Onsager's bound for 16 line charges in a quartic trap

16 classical line charges (or point vortices) move in a plane, each of charge q = 1. A pair at distance r has the energy −qq′ ln r, and the trap gives each particle ρ⁴/4, where ρ is its distance from the centre. Enclose the lowest energy E₀.

Bounds are rounded outwards (lower ones down, upper ones up). Gaps come from the printed bounds.

Onsager's idea is to smear each charge over a disc of radius a. By Newton's theorem that can only lower the repulsions, and it adds the self-energy q²(1/8 − ½ ln a). The result is a charged fluid, whose energy is convex in its density, so it can't lie below the fluid's equilibrium.

Averaging over the disc takes ρ² to ρ² + (1/2)a² and ρ⁴ to ρ⁴ + 2a²ρ² + (1/3)a⁴. With a = 0.44 (the best in a scan by steps of 0.01), a disc in the well W = ρ⁴/4 − 0.1936ρ²/2 thus has the true trap energy minus 0.006246827. In equilibrium Gauss's law puts the charge y = ρW′ = ρ⁴ − 0.1936ρ² within ρ, so the fluid runs from ρ = 0.44 to R = 2.02434, where y = 16. Its energy ∫ (−y ln ρ + W) dy is the rise of 0.1875ρ⁸ − 0.112933ρ⁶ + 0.0140554ρ⁴ between them, less 128 ln R, which is −44.92913 with the unrounded edges and coefficients. Correcting 16 trap energies, and removing 16 self-energies of 0.5354903, gives E₀ ≥ −53.398. These other radii do worse:
a | coefficient of ρ²/2 | inner edge | outer edge | self-energy | lower bound
0.14 | −0.0196 | 0.14 | 2.002 | 1.1081 | −58.87
0.24 | −0.0576 | 0.24 | 2.007 | 0.8386 | −55.37
0.34 | −0.1156 | 0.34 | 2.015 | 0.6644 | −53.82
0.54 | −0.2916 | 0.54 | 2.037 | 0.4331 | −53.83
0.64 | −0.4096 | 0.64 | 2.052 | 0.3481 | −54.94
0.84 | −0.7056 | 0.84 | 2.09 | 0.2122 | −58.90

The best of 300 numerical descents gives −53.398 ≤ E₀ ≤ −52.810. Its particles lie at these ρ:
fluid | crystal | 2a | median distance to the nearest particle
0.44–2.02 | 2 at 1.00, 14 at 1.67–1.76 | 0.88 | 0.71

Overlapping discs account for 6.2% of the gap (uncertified, from unrounded values): 16 pairs within 0.88, the closest at 0.69. The rest is the smeared crystal's energy above the fluid's. Relative to Σq² = 16, the gap is 3.7%.